Delsarte–Yudin bounds for 79 particles on the sphere S³ with the Coulomb repulsion 1/r

N = 79 classical particles lie on the unit sphere in ℝ⁴, and r is the chord between two. The energy E sums 1/r over all 3081 pairs, and E₀ is its minimum.

Bounds are rounded outwards (lower ones down, upper ones up). Gaps come from the printed bounds, and shares of the gap are rounded so that they add up.

With t = x·y = 1 − r²/2, a pair has f(t) = 1/(2 − 2t)^(1/2). The zonal polynomials of S³ are P₁ = t, P₂ = (4t² − 1)/3, P₃ = 2t³ − t, P₄ = (16t⁴ − 12t² + 1)/5, P₅ = (16t⁵ − 16t³ + 3t)/3, P₆ = (64t⁶ − 80t⁴ + 24t² − 1)/7, … By the addition theorem, each structure factor S_k = 1 + (2/79) Σ_pairs P_k(t) is a sum of squares. For h = Σ c_k P_k,
E = 3120.5 c₀ − 39.5 h(1) + Σ_pairs (f − h) + 39.5 Σ_(k≥1) c_k S_k,
so E₀ ≥ 3120.5 c₀ − 39.5 h(1) if h ≤ f and c₁, c₂, … ≥ 0.

Where should h touch f? The uniform moments are ⟨t^j⟩ = 0, 1/4, 0, 1/8, 0, 5/64, 0, 7/128, 0, … If S₁ to S_m vanished, a particle's 78 partners would have Σ t^j = 79⟨t^j⟩ − 1 = −1, 75/4, −1, 71/8, −1, 331/64, −1, 425/128, −1, … up to j = m. Rule m, the Gauss or Radau quadrature for these sums, puts w partners at each root t of a polynomial. As f's derivatives are nonnegative, its Hermite interpolant there is an h ≤ f. Each has c_k ≥ 0, and proves E₀ ≥ 39.5 Σ w f. The last column is the rule's own 1 + Σ w P_(m+1)(t), which no real configuration can make negative. All entries are calculated from the unrounded t and w.
m | polynomial | t (w) | f(t) | lower bound | S_(m+1)
1 | 78t + 1 | −0.013 (78) | 0.7026 | 2164 | −25
2 | (t + 1)(308t − 71) | −1 (15.42), 0.231 (62.58) | 0.5000, 0.8061 | 2297 | −27
3 | 296t² + 12t − 71 | −0.510 (38.41), 0.470 (39.59) | 0.5753, 0.9712 | 2391.7 | −14
4 | (t + 1)(426t² − 118t − 71) | −1 (5.43), −0.293 (42.81), 0.570 (29.76) | 0.5000, 0.6219, 1.078 | 2426.0 | −15
5 | 130t³ + 12t² − 61t − 2 | −0.717 (18.83), −0.033 (38.26), 0.657 (20.91) | 0.5397, 0.6958, 1.208 | 2450.6 | −8.5
6 | (t + 1)(944t³ − 234t² − 354t + 39) | −1 (2.47), −0.558 (24.82), 0.106 (33.98), 0.700 (16.73) | 0.5000, 0.5666, 0.7478, 1.290 | 2460.53 | −8.2
7 | 784t⁴ + 160t³ − 528t² − 60t + 39 | −0.821 (9.95), −0.351 (26.53), 0.236 (28.05), 0.732 (13.47) | 0.5240, 0.6084, 0.8089, 1.366 | 2466.48 | −4.3
8 | (t + 1)(1040t⁴ − 96t³ − 624t² + 36t + 39) | −1 (1.23), −0.713 (14.03), −0.237 (25.95), 0.298 (24.65), 0.745 (12.14) | 0.5000, 0.5402, 0.6358, 0.8439, 1.400 | 2468.29 | −2.2
9 | 128t⁵ + 80t⁴ − 96t³ − 48t² + 12t + 3 | −0.904 (4.16), −0.616 (14.91), −0.175 (24.2), 0.322 (22.98), 0.748 (11.74) | 0.5125, 0.5562, 0.6523, 0.8585, 1.410 | 2468.699 | 3.6
At m = 10, the rule has a root outside (−1, 1). Rule 9 has S₁₁ = 7.4, S₁₂ = −2.5, S₁₃ = −2.8, S₁₄ = 2.3, S₁₅ = 0.37.

For an explicit h of degree 5, round the nodes to −0.7, −0.7, 0, 0, 0.7, 0.7 (doubled where h is tangent). Calculated unrounded and shown to 4 decimals, f's divided differences are
order 0: 0.5423, 0.5423, 0.7071, 0.7071, 1.291, 1.291
order 1: 0.1595, 0.2354, 0.3536, 0.8341, 2.1517
order 2: 0.1084, 0.1688, 0.6865, 1.8822
order 3: 0.0862, 0.3698, 1.7081
order 4: 0.2026, 0.9559
order 5: 0.5381
h = 0.5423 + 0.1595(t + 0.7) + 0.1084(t + 0.7)² + 0.0862(t + 0.7)²t + 0.2026(t + 0.7)²t² + 0.5381(t + 0.7)²t²(t − 0.7)
= 0.7071 + 0.3536t + 0.1438t² + 0.1061t³ + 0.5792t⁴ + 0.5381t⁵
= 0.8155 + 0.5748 P₁ + 0.4337 P₂ + 0.3221 P₃ + 0.181 P₄ + 0.1009 P₅.
Here f − h = (t + 0.7)²t²(t − 0.7)² f⁽⁶⁾(ξ)/720 ≥ 0, h(1) = 2.428 and E₀ ≥ 2448.

Rule 9 violates S₁₂ ≥ 0. Linear programs go further, with h ≤ f proved in interval arithmetic.
degree | k > 9 held at S_k ≈ 0 | nearest shells t (w) with w ≥ 0.01, uncertified | lower bound | next S_k ≤ −0.002 (k ≤ 28) | seconds
12 | 12 | −0.164 (23.56), 0.324 (22.75), 0.749 (11.71) | 2468.723 | S₁₃ = −4.8 | 0.1
13 | 12, 13 | −0.084 (16.99), 0.335 (21.52), 0.75 (11.59) | 2468.800 | S₁₄ = −3.1 | 0.1
14 | 12, 13, 14 | 0.027 (11.7), 0.35 (19.66), 0.75 (11.48) | 2468.859 | S₁₅ = −2.6 | 0.1
15 | 12, 13, 14, 15 | 0.124 (11.05), 0.367 (16.93), 0.751 (11.39) | 2468.902 | S₁₆ = −0.62 | 0.1
28 | 12, 13, 14, 15, 16, 19, 23, 24 | 0.147 (11.16), 0.372 (16.09), 0.751 (11.37) | 2468.909 | – | 0.2

The best of 1000 numerical descents has, numerically, 14 kinds of site, with t from −1 to 0.838. Its verified energy gives 2468.909 ≤ E₀ ≤ 2469.431. Random positions average 2615.2, so the correlation energy (the amount that the upper bound saves) is 145.8. Relative to the correlation energy, the gap is 209% at degree 1, 118% at 2, 53% at 3, 30% at 4, 13% at 5, 6.1% at 6, 2.0% at 7, 0.78% at 8, 0.50% at 9, 0.49% at 12, 0.43% at 13, 0.39% at 14, 0.36% at 15 and 0.36% at 28.

Of the remaining gap of 0.522, Σ (f − h) supplies 46.6% (all shares are uncertified, and from unrounded values). Here the trial's pairs are assigned to the relaxed optimum's nearest shell in t, for the first 7 of 9:
r | partners, relaxed | partners, trial | share of gap
0.705 | 11.4 | 11.82 | 39.3%
1.120 | 16.1 | 15.09 | 6.5%
1.306 | 11.2 | 11.82 | 0.3%
1.556 | 19.0 | 14.71 | 0.1%
1.663 | 2.73 | 10.68 | under 0.1%
1.744 | 5.91 | 1.87 | under 0.1%
1.855 | 8.72 | 10.28 | under 0.1%
The S_k supply 53.4%, with 15.3% from those that the next table leaves out. Forbidding P_k at degree 28 adds the last column to the relative gap. A 0 means zero within the solvers' tolerance.
k | c_k | relaxed S_k | trial S_k | share of gap | loss
1 | 0.605 | 0 | 2.0×10⁻⁷ | under 0.1% | 501%
2 | 0.500 | 0 | 1.5×10⁻⁵ | under 0.1% | 180%
6 | 0.119 | 0 | 0.0097 | 8.7% | 11%
7 | 0.0615 | 0 | 0.0050 | 2.3% | 5.0%
8 | 0.0250 | 0 | 0.042 | 8.0% | 1.2%
9 | 0.00635 | 0 | 0.088 | 4.2% | 0.16%
10 | 0 | 5.4 | 6.4 | 0% | 0
11 | 0 | 2.7 | 0.18 | 0% | 0
12 | 0.00164 | 0 | 1.2 | 14.9% | 0.071%

No slack term can exceed the gap, so a ground state has every r ≥ 0.33 (by interval bounds on the last f − h; the trial's least is 0.569) and S₁ ≤ 0.522/(39.5c₁) ≤ 0.022, or |Σx| ≤ 1.4.